The quadrupole moment Θ_zz of diphosphorus from density matrices under an energy cap

Diphosphorus, P₂, has a bond of 1.89 Å along z. Ĥ is the Coulomb Hamiltonian of 10 electrons (20 more are frozen) in 8 orbitals: 4σg² 4σu² 5σg² 2πu⁴ of Hartree–Fock (RHF) in cc-pVTZ, and the 3 virtual combinations closest to the STO-3G space. Its rounded integrals define a finite-basis problem, not the continuum one. Energies are in mEh, with totals counted from E(RHF) = −681.490 Eh. The Fock levels are 4σg −901, 4σu −605, 5σg −406, 2πu −370, 2πg 123 and 5σu 475. Percentages are uncertified weights of vectors in excitations i → a of the RHF determinant (only the largest are listed).

ψ is the lowest of 176 ¹Ag states (in D₂h), and A is the quadrupole moment Θ_zz, ½Σq(3z² − r²) over all charges q, about the centre of nuclear charge (in ea₀²). Operators are projected on these states. Enclose ⟨A⟩ in ψ by semidefinite programs over the 202 elements of the one- and two-electron density matrices, given the electron number N, the spin S and an upper bound U on the energy. Bounds are rounded outwards. Widths are taken from the printed bounds; other table entries, intermediate steps and diagnostics use unrounded values.

The one-electron matrix of A has the rounded eigenvalues −8.9, −8.59, −2.97 (×2), −0.8, −0.43 (×2), 0.1, and the nuclei and frozen electrons add 31.90. Filling the unrounded ones from either end with 5 pairs gives A₋ = −16.6 ≤ A ≤ A₊ = 22.9. Shell by shell, RHF gives 31.898 (nuclei and frozen electrons) − 2×1.005 (4σg) − 2×6.288 (4σu) − 2×7.485 (5σg) − 4×0.426 (2πu) ≈ 0.64. Every state has ⟨O†O⟩ ≥ 0 for O ~ aa (D), a†a† (Q) and a†a (G), and ⟨O†O + OO†⟩ ≥ 0 for aaa (T1) and a†aa (T2). For O ~ a†a that keep its spin and spatial symmetry, the eigenstate ψ also obeys 2 Brillouin equations ⟨[Ĥ, O]⟩ = 0 (B) and, being the lowest, stability, ⟨[O†, [Ĥ, O]]⟩ ≥ 0 (St). So ⟨A⟩ lies between the extremes of A over all density matrices that pass these tests and have ⟨Ĥ⟩ ≤ U; no gap is needed. With U = −86.90, from full CI, verified dual solutions give these intervals, whose widths are in units of 0.124, the distance from RHF's 0.641 to the uncertified true 0.517:
conditions | largest block | seconds | energy ≥ | ⟨A⟩ | width
D and occupations ≤ 2 | 10 | 0.21 | −3777 | [−16.6, 22.9] | 320
DQ | 10 | 0.27 | −470 | [−8.3, 10.6] | 150
DQG | 12 | 0.37 | −94.7 | [−0.6, 1.7] | 19
DQG + B | 12 | 0.32 | −94.7 | [0.07, 0.92] | 6.9
DQG + T1 + T2 | 80 | 4.3 | −87.52 | [0.20, 0.83] | 5.1
DQG + T1 + T2 + B | 80 | 3.7 | −87.52 | [0.40, 0.62] | 1.8

B removes 63% of the DQG width. It cannot raise the energy bound, since the relaxed set is closed under orbital rotations. T1 and T2 take the distance from that bound to U from 7.8 to 0.62, for which a square-root law predicts a width of 2.3×√(0.62/7.8) ≈ 0.65; it is 0.63. Keeping occupations between 0 and 2, DQG + B gives [0.01, 1.00] without D, [−0.5, 2.3] without Q and [−5.2, 8.3] without G.

On states of this N and S, with the squares O†O sorted by O's spin, the DQG certificates read, with rounded multipliers, A + 0.6 ⪰ 0.0688(U − Ĥ) + squares, whose mean in ψ includes 50% from singlet G, 34% from triplet G and 11% from singlet Q; and 1.7 − A ⪰ 0.0721(U − Ĥ) + squares, whose mean in ψ includes 39% from singlet G, 31% from triplet G and 18% from singlet Q. DQG's extreme one-electron density matrices (uncertified) differ most in:
element | of A | at the minimum | in ψ | at the maximum
4σu–5σu | 3.79 | −0.108 | 0.019 | 0.147
2πu (one orbital) | −0.43 | 1.908 | 1.934 | 1.935
2πg (one orbital) | −2.97 | 0.101 | 0.073 | 0.082
5σg | −7.49 | 1.980 | 1.980 | 1.966
The minimum has |⟨[Ĥ, O]⟩| = 210 for the rotation of 4σu into 5σu, and a violated doublet T2 condition, led by a†(2πu) a(2πu) a(2πg). The maximum has |⟨[Ĥ, O]⟩| = 210 for the rotation of 4σu into 5σu, and a violated doublet T2 condition, led by a†(2πu) a(2πu) a(2πg).

Looser caps give these intervals, beside the extremes over genuine states under the same cap:
cap U | all ¹Ag states (uncertified) | DQG | DQG + B | DQG + B + St
none | – | [−16.6, 22.9] | [−15.7, 16.0] | [−11.0, 15.7]
0 (RHF) | [−2.9, 4.4] | [−3.2, 4.6] | [−1.4, 2.9] | [−1.4, 2.9]
−80.0 (CISD) | [−0.5, 1.6] | [−1.0, 2.1] | [−0.2, 1.2] | [−0.2, 1.2]
−86.90 (full CI) | [0.499, 0.535] | [−0.6, 1.7] | [0.07, 0.92] | [0.07, 0.92]

Under the RHF and CISD caps, DQG + B gives a narrower interval than perfect knowledge of which density matrices belong to states would. With no cap, B and St leave 68% of DQG's interval, and B alone 80%. The RHF value, 0.641, is first excluded by DQG + T1 + T2 + B, and that proves that correlation in this space lowers ⟨A⟩ by 0.02 to 0.25 ea₀². ⟨A⟩ is positive, as DQG + B is the first to prove.